The order of the low levels of Li₂He⁶⁺ (equilateral triangle, R = 1 bohr)

Two electrons move in the continuum around fixed nuclei: Li(1), Li(2) and He form an equilateral triangle of side R, where R = 1. In atomic units Ĥ = h₁ + h₂ + 1/r₁₂, with h = −∇²/2 − 3/r_Li(1) − 3/r_Li(2) − 2/r_He. Energies omit the nuclear repulsion, 2·6/1 + 9/1 = 21. The point group is C2v, with Li(1) at (0, 0.50, −0.22), Li(2) at (0, −0.50, −0.22) and He at (0, 0, 0.65). Levels are numbered 1¹A₁, 2¹A₁, … in each sector. How much of their order can be proved?

Bounds are rounded outwards (lower ones down, upper ones up). Gaps come from the printed numbers.

The states of h below −1.56 are counted by the eigenvalues above 1 of its Birman–Schwinger kernel. Expanding that in 1950 Sturmians, with a bound on the rest, shows that eigenvalue number 30 is at most 0.957, so there are only 29: 12×a₁ + 7×b₂ + 7×b₁ + 3×a₂. Gaussian orbitals |i⟩ approximate those, and 3×a₁ + 2×b₂ + a₂ + 2×b₁ more allow for correlation. Bounds on their residuals prove h ≥ Σ eᵢ|i⟩⟨i| − 1.56(1 − P), where P projects on all 37. These are the main ones used below, with their radius about the centre of charge, their mean inverse distance from each kind of centre (which shows where they sit) and their e:

orbital | √⟨r²⟩ | ⟨1/r_Li(1)⟩ | ⟨1/r_He⟩ | e
1a₁ | 0.646 | 2.01 | 1.26 | −10.463
1b₂ | 0.777 | 2.18 | 0.99 | −8.246
2a₁ | 0.892 | 1.17 | 2.24 | −6.788
1b₁ | 1.06 | 1.05 | 0.97 | −5.243
3a₁ | 1.5 | 0.89 | 0.76 | −4.257
4a₁ | 1.3 | 1.05 | 0.86 | −3.945
2b₂ | 1.4 | 0.90 | 0.96 | −3.795
1a₂ | 1.5 | 0.82 | 0.70 | −3.360
3b₂ | 1.8 | 0.80 | 0.58 | −3.298

Without repulsion a configuration has its bare energy, the sum of its e. A state with an electron outside P is only known to lie above −10.463 − 1.56 = −12.023, a ceiling on every bound from these orbitals. Bazley's projection restores part of the repulsion: by Cauchy–Schwarz, 1/r₁₂ is at least the operator that is (Q r₁₂ Q)⁻¹ on a set Q of configurations and 0 elsewhere, so that replacement lowers every level. Here Q holds all 1369 products, and the true Ĥ in the same space gives upper bounds (23 s). Each gap is relative to the level's distance below the one-electron ion at −10.460.

level | leading configuration (uncertified) | its bare energy | lower | upper | gap
1¹A₁ | (1a₁)² 98% | −10.463 − 10.463 = −20.926 | −19.511 | −19.430 | 0.90%
1³B₂ | 1a₁ 1b₂ over 99% | −10.463 − 8.246 = −18.709 | −17.735 | −17.713 | 0.30%
1¹B₂ | 1a₁ 1b₂ 97% | −10.463 − 8.246 = −18.709 | −17.024 | −16.862 | 2.5%
1³A₁ | 1a₁ 2a₁ over 99% | −10.463 − 6.788 = −17.251 | −16.319 | −16.283 | 0.62%
2¹A₁ | 1a₁ 2a₁ 94% | −10.463 − 6.788 = −17.251 | −16.092 | −15.989 | 1.9%
3¹A₁ | (1b₂)² 91% | −8.246 − 8.246 = −16.492 | −15.133 | −14.996 | 3.0%
1³B₁ | 1a₁ 1b₁ 99% | −10.463 − 5.243 = −15.706 | −14.802 | −14.780 | 0.51%
1¹B₁ | 1a₁ 1b₁ 97% | −10.463 − 5.243 = −15.706 | −14.647 | −14.592 | 1.3%
2³B₂ | 1b₂ 2a₁ 99% | −8.246 − 6.788 = −15.034 | −14.124 | −14.089 | 0.96%
2¹B₂ | 1b₂ 2a₁ 86% | −8.246 − 6.788 = −15.034 | −14.061 | −14.005 | 1.6%
2³A₁ | 1a₁ 3a₁ 98% | −10.463 − 4.257 = −14.720 | −13.993 | −13.975 | 0.51%
4¹A₁ | 1a₁ 3a₁ 96% | −10.463 − 4.257 = −14.720 | −13.898 | −13.847 | 1.5%
3³A₁ | 1a₁ 4a₁ 98% | −10.463 − 3.945 = −14.408 | −13.591 | −13.549 | 1.4%
5¹A₁ | 1a₁ 4a₁ 92% | −10.463 − 3.945 = −14.408 | −13.520 | −13.434 | 2.9%
3³B₂ | 1a₁ 2b₂ 96% | −10.463 − 3.795 = −14.258 | −13.518 | −13.489 | 0.96%
3¹B₂ | 1a₁ 2b₂ 82% | −10.463 − 3.795 = −14.258 | −13.428 | −13.344 | 2.9%
1¹A₂ | 1a₁ 1a₂ 90% | −10.463 − 3.360 = −13.823 | −13.130 | −13.099 | 1.2%
1³A₂ | 1a₁ 1a₂ 96% | −10.463 − 3.360 = −13.823 | −13.124 | −13.093 | 1.2%
4³B₂ | 1a₁ 3b₂ 96% | −10.463 − 3.298 = −13.761 | −13.121 | −13.099 | 0.83%

The same calculation puts every other level at −13.089 or above, so exactly 10·1 + 9·3 = 37 states lie lower, counting each level's spin and spatial degeneracy. The proved order is 1¹A₁ < 1³B₂ < 1¹B₂ < 1³A₁ < 2¹A₁ < 3¹A₁ < 1³B₁ < 1¹B₁ < 2³B₂ < 2¹B₂ < 2³A₁ < 4¹A₁ < 3³A₁ < {5¹A₁, 3³B₂} < 3¹B₂ < {1¹A₂, 1³A₂, 4³B₂}, with overlapping enclosures in braces.

Separate Temple–Lehmann bounds with correlated Gaussians narrow 1¹A₁ to [−19.4359435, −19.4359163], 1³B₂ to [−17.7151031, −17.7150797] and 1¹B₂ to [−16.8754457, −16.8754009].

Where one configuration makes up at least half of both a triplet and a singlet of the same symmetry, the best of these enclosures test Hund's rule. The means are those of the pure configuration in each spin:

configuration | levels | ⟨r₁₂⟩ | ⟨1/r₁₂⟩ | singlet − triplet | lower level
1a₁ 1b₂ | 1³B₂, 1¹B₂ | 1.12, 0.688 | 1.00, 1.97 | [0.8396340, 0.8397022] | triplet
1a₁ 2a₁ | 1³A₁, 2¹A₁ | 1.16, 0.956 | 0.980, 1.37 | [0.191, 0.330] | triplet
1a₁ 1b₁ | 1³B₁, 1¹B₁ | 1.22, 1.08 | 0.950, 1.19 | [0.133, 0.210] | triplet
1b₂ 2a₁ | 2³B₂, 2¹B₂ | 1.18, 1.14 | 0.959, 1.13 | [0.028, 0.119] | triplet
1a₁ 3a₁ | 2³A₁, 4¹A₁ | 1.51, 1.47 | 0.769, 0.934 | [0.077, 0.146] | triplet
1a₁ 4a₁ | 3³A₁, 5¹A₁ | 1.33, 1.30 | 0.891, 1.03 | [0.029, 0.157] | triplet
1a₁ 2b₂ | 3³B₂, 3¹B₂ | 1.49, 1.47 | 0.797, 0.889 | [0.061, 0.174] | triplet
1a₁ 1a₂ | 1³A₂, 1¹A₂ | 1.54, 1.52 | 0.769, 0.824 | [−0.037, 0.025] | undecided